The vertical singlet–triplet gap of BS⁺, by partitioning

BS⁺ has a bond of 1.71 Å, with z pointing from B to S. Ĥ is the Coulomb Hamiltonian of 8 electrons (12 more are frozen) in 8 orbitals: 5σ² 6σ² 2π³ 7σ¹ of Hartree–Fock (ROHF) in cc-pVTZ, and the 3 virtual combinations closest to the STO-3G space. Its rounded integrals define a finite-basis problem, not the continuum one. Energies are in mEh, with totals counted from E(ROHF) = −421.824 Eh. The spin-averaged Fock levels are 5σ −1266 (74% on S), 6σ −855 (73% on S), 2π −702/−532, 7σ −491 (95% on B), 3π −117/−105 and 8σ 234 (53% on B). Percentages are uncertified weights of orbitals on atoms and, below, of vectors in excitations i → a of the ROHF determinant (only the largest are listed). The active orbitals are then relaxed to minimize the mean energy of the two states below (CASSCF), and keep their names.

Bound G = E(triplet) − E(singlet) between the lowest states of each spin in these orbitals (labels in C₂v), from growing sets of perturbatively selected configurations. Bounds are rounded outwards. Widths are taken from the printed bounds; other table entries, intermediate steps and diagnostics use unrounded values.

As an exception, the bounds on G come from the printed bounds on the two energies. The Ritz bound U is rounded up.

Each set starts from the heaviest configuration in its spin's lowest state, as found by an untimed diagonalization. The kept configurations give a Ritz bound U, with residual r. Replacing Ĥ's block among the others by anything smaller gives a lower bound, as a small Schur complement. Two choices are a flat floor q, and a scaled diagonal U + κ(D − U), with D each configuration's mean energy. The best q and κ are found from that whole block, and proved by Cholesky factorizations. For small r, the scaled bound is usually about U − e₂/κ, where e₂ = Σr²/(D − U) is the second-order correction.

The singlet (432 ¹B₂ states) starts from ROHF's occupations. Its largest second-order terms are 24.8 (6σ 2π → 3π 8σ), 21.0 (2π² → 3π²) and 8.16 (6σ² → 3π²). With a residual norm of 296.71 and q = 196, the flat bound is 104.67 − √(91.33² + 296.71²) ≈ −205.8.
kept | ms | U | ‖r‖ | q | flat bound | e₂ | κ | scaled bound | state that limits κ
1 | 73 | 13.4 | 297 | 196 | −205.8 | 86.4 | 0.41 | −138.7 | 60% 2π → 3π
7 | 68 | −8.7 | 242 | 205 | −167.4 | 53.1 | 0.45 | −106.2 | 51% 2π → 3π
15 | 67 | −29.2 | 198 | 285 | −127.7 | 31.2 | 0.52 | −85.1 | 52% 6σ → 7σ
40 | 68 | −53.5 | 99.9 | 385 | −81.4 | 5.69 | 0.66 | −62.8 | 20% 6σ 7σ → 3π²
94 | 84 | −57.7 | 54.4 | 394 | −65.7 | 1.39 | 0.67 | −60.0 | 36% 6σ 7σ → 3π²
195 | 150 | −58.89 | 21.7 | 401 | −60.06 | 0.202 | 0.71 | −59.20 | 18% 6σ 2π → 7σ 3π
With 94 kept, the scaled bound is 0.90 under the uncertified −59.100, and the flat one 6.6.

The triplet (592 ³B₂ states) starts from ROHF's occupations. Its largest second-order terms are 26.4 (6σ 2π → 3π 8σ), 21.6 (2π² → 3π²) and 8.16 (6σ² → 3π²). With a residual norm of 296.13 and q = 161, the flat bound is 81.63 − √(79.37² + 296.13²) ≈ −225.0.
kept | ms | U | ‖r‖ | q | flat bound | e₂ | κ | scaled bound | state that limits κ
1 | 150 | 2.3 | 296 | 161 | −225.0 | 88.4 | 0.40 | −154.0 | 39% 6σ → 7σ
10 | 130 | −11.7 | 255 | 164 | −197.3 | 63.4 | 0.42 | −130.8 | 43% 6σ → 7σ
17 | 140 | −31.2 | 209 | 172 | −164.1 | 38.2 | 0.45 | −104.9 | 50% 6σ → 7σ
50 | 140 | −60.6 | 109 | 268 | −103.0 | 7.34 | 0.58 | −74.0 | 58% 6σ → 7σ
122 | 160 | −66.4 | 56.6 | 358 | −76.3 | 1.62 | 0.69 | −69.0 | 26% 2π → 3π
266 | 310 | −67.65 | 27.1 | 368 | −69.62 | 0.325 | 0.70 | −68.14 | 29% 6σ 2π → 7σ 3π
With 122 kept, the scaled bound is 1.0 under the uncertified −67.986, and the flat one 8.3. Ignoring the signs outside the kept 122, as Gershgorin's discs do, would cut κ from 0.69 to 0.06.

Factorizations show that no other symmetry of either spin in this space falls below its bound. Row by row, with the better lower bound, G lies in [−167.4, 141.0], [−122.1, 94.5], [−75.7, 53.9], [−20.5, 2.2], [−11.3, −6.4] and [−9.25, −8.45]. The last is [−0.252, −0.229] eV, with a width of 9.0% of the uncertified |G| = 8.886 mEh. In this space the triplet is lower, as row 5 is the first to show.

Varying B–S, with new orbitals and about 45% kept:
B–S | singlet | energy | triplet | energy | G
1.50 Å | ¹A₁, 67% 7σ → 2π | [−45.57, −44.79] | ³B₂, 94% ROHF's occupations | [−29.09, −28.64] | [15.70, 16.93]
1.71 Å | ¹B₂, 92% ROHF's occupations | [−59.20, −58.89] | ³B₂, 93% ROHF's occupations | [−68.14, −67.65] | [−9.25, −8.45]
2.00 Å | ¹B₂, 88% ROHF's occupations | [−30.52, −30.12] | ³B₂, 89% ROHF's occupations | [−40.86, −40.11] | [−10.74, −9.59]
2.30 Å | ¹B₂, 73% ROHF's occupations | [22.42, 22.81] | ³A₂, 88% 2π → 7σ | [−15.17, −14.70] | [−37.98, −37.12]
2.70 Å | ¹A₂, 90% 2π → 7σ | [46.171, 46.229] | ³A₂, 89% 2π → 7σ | [−9.010, −8.921] | [−55.239, −55.092]

So G falls at each step from 1.50 Å to 2.70 Å, and it has opposite signs at 1.50 Å and 1.71 Å.